Bosons with density-assisted hopping on the checkerboard lattice at filling 1/2

Each site of the infinite checkerboard lattice (a square lattice with both diagonals in every second square) holds any number of bosons, n = b†b. A site has 4 square bonds and 2 diagonal bonds.
H = −Σ_square K_ij − Σ_diagonal K_ij + Σ u_i, with K_ij = b_i†b_j + (1/8)b_i†(n_i + n_j)b_j + h.c. and u = 5n(n − 1).
Bound e, the lowest energy per site at mean density ⟨n⟩ = 1/2.

Bounds and percentage ranges are rounded outwards (lower ends down, upper ends up). Gaps and other percentages come from the printed numbers.

Anderson's bound writes H as a sum of overlapping cluster Hamiltonians h, each at least its lowest level. A chemical potential handles the density: replacing u by v = u + 3.4n shifts e by 1.7. Each h conserves N = Σ n, so small N can be diagonalized (levels at or near the minimum are rounded down, to certified floors). For the tail of large N, h is bounded by a sum of one-site floors, since K_ij ≤ κ_i + κ_j with κ = (7/8)n + ¼n².
A square bond has h = −K₁₂ + (1/6)(v₁ + v₂). On |1, 1⟩, |2, 0⟩ (symmetrized) it is [17/15, −9/4; −9/4, 2.8]. For N = 0…3 the lowest levels are 0, −0.4334, −0.4327, 0.151. For whole n the floor is (7/12)n² − (137/120)n ≥ 0.7n − 1.35 on each end, so h ≥ 0.7N − 2.7, which is at least 0.1 from N = 4 on.
A diagonal bond has the same h as a square bond.
So e ≥ −1.7 + 2 × (−0.4334) − 0.4334 ≥ −3.001.

For the star of bonds around a site, let h be 0.52u + 2.05n at the centre, plus the mean of 0.32u + 1.35n − 2K over its 4 square neighbours, plus the mean of 0.16u + 0.68n − K over its 2 diagonal neighbours. For N = 0…6 the lowest levels are 0, −0.3, −0.482, −0.5683, −0.5678, −0.48, −0.302, and none is below −0.026 from there to N = 13. For whole n the floor is 1.85n² − 3.175n ≥ 0.7n − 2.025 on the centre, 0.275n² − 0.5n ≥ 0.7n − 1.3 on each of 4 tips and 0.275n² − 0.4975n ≥ 0.7n − 1.295 on each of 2 tips, so h ≥ 0.7N − 9.815, which is at least −0.015 from N = 14 on. The stars add up to H with u replaced by u + 4.08n, so e ≥ −2.04 − 0.5683 ≥ −2.609.

Trial states bound e from above. The best Gutzwiller product of one-site states that was found has probabilities P(0), P(1), … ≈ 0.553, 0.396, 0.049, 0.002, <0.001, … with |⟨b⟩| = 0.68. From its unrounded amplitudes, on-site energy 0.5557 and hopping −3.0376 give e ≤ −2.481. Products of clusters of 2 sites, holding 1/4 of the square bonds, give −2.484. Those of 3 sites, holding 1/3 of the square bonds and 1/3 of the diagonal bonds, give −2.488. Those of 4 sites, holding 1/2 of the square bonds and 1/2 of the diagonal bonds, give −2.494.

In the table, a cluster's bonds first have equal weights within a class, each with its share of its ends. Then each u, n and bond gets its own weight. The chemical potential is optimized for every entry. Sectors up to the listed N (lower for a row's smaller clusters) are certified one by one, on symmetric states, which hold the lowest level by Perron–Frobenius. A star's rim is the bonds among its tips. A 4-clique is four mutually bonded sites. An asterisk means that the tail's floor is reached, so a higher N could do better. Gaps from the reweighted bounds to −2.494 are relative to T = 3.03, the size of the hopping energy in the cluster product.
clusters | sites | N ≤ | states in the largest sector | e ≥ (equal) | e ≥ (reweighted) | gap | seconds
bonds | 2, 2 | 24 | 13 | −3.001 | −3.001 | 17% | 0.2
triangles | 3 | 7 | 20 | −2.743 | −2.743 | 8.2% | 0.08
4-rings + diagonal bonds | 4, 2 | 17 | 165 | −2.823 | −2.767* | 9.0% | 0.5
4-cliques | 4 | 8 | 29 | −2.727 | −2.727 | 7.7% | 0.05
stars | 7 | 14 | 2235 | −2.609 | −2.608 | 3.8% | 0.8
stars with their rims | 7 | 14 | 6668 | −2.623 | −2.608 | 3.8% | 2

Once averaged over the lattice's symmetries, a state has the same ⟨n⟩, ⟨u⟩ and ⟨K⟩ throughout each class, and reweighting exploits that. The optimum of the equally weighted stars with their rims has these uncertified averages:
part | averages | its best share of the class's u or K
α: 1 site of degree 6 | ⟨n⟩ = 0.49, ⟨u⟩ = 0.428 | 0.50
β: 4 sites of degree 3 | ⟨n⟩ = 0.50, ⟨u⟩ = 0.395 | 0.33
γ: 2 sites of degree 3 | ⟨n⟩ = 0.50, ⟨u⟩ = 0.395 | 0.17
4 square bonds α–β | ⟨K⟩ = 1.00 | 0.95
2 diagonal bonds α–γ | ⟨K⟩ = 1.00 | 0.95
2 diagonal bonds β–β | ⟨K⟩ = 1.02 | 0.05
4 square bonds β–γ | ⟨K⟩ = 1.02 | 0.05
After reweighting, ⟨u⟩ = 0.427 on sites, ⟨K⟩ = 1.01 on square bonds and ⟨K⟩ = 1.01 on diagonal bonds. Leaving the weights of n, of u or of the bonds unoptimized gives −2.619, −2.620 or −2.622. With all weights free, also making equivalent sites agree on every P(n) up to n = 4 adds nothing visible. At the reweighted optimum (−2.608) the 7-site cluster has N = 3 and 4 with weights 0.50 and 0.50, and P(n) ≈ 0.542, 0.417, 0.040, 0.001, <0.001, … on a site of degree 6, against 0.551, 0.400, 0.047, 0.002, <0.001, … in the cluster product. Thus −2.608 ≤ e ≤ −2.494, and the Gutzwiller bound is too high by 0.42% to 4.2% of T.

With the hopping scaled by s, using reweighted stars with their rims:
s | e ≥ | Gutzwiller e ≤ | its largest |⟨b⟩|
1/4 | −0.516 | −0.451 | 0.58
1/2 | −1.154 | −1.048 | 0.64
3/4 | −1.862 | −1.739 | 0.67
5/4 | −3.376 | −3.253 | 0.69
As e is concave in s, the true hopping energy at s = 1 is at least (−3.376 + 2.494)/0.25 = −3.528 and at most (−2.494 + 1.154)/0.5 = −2.68.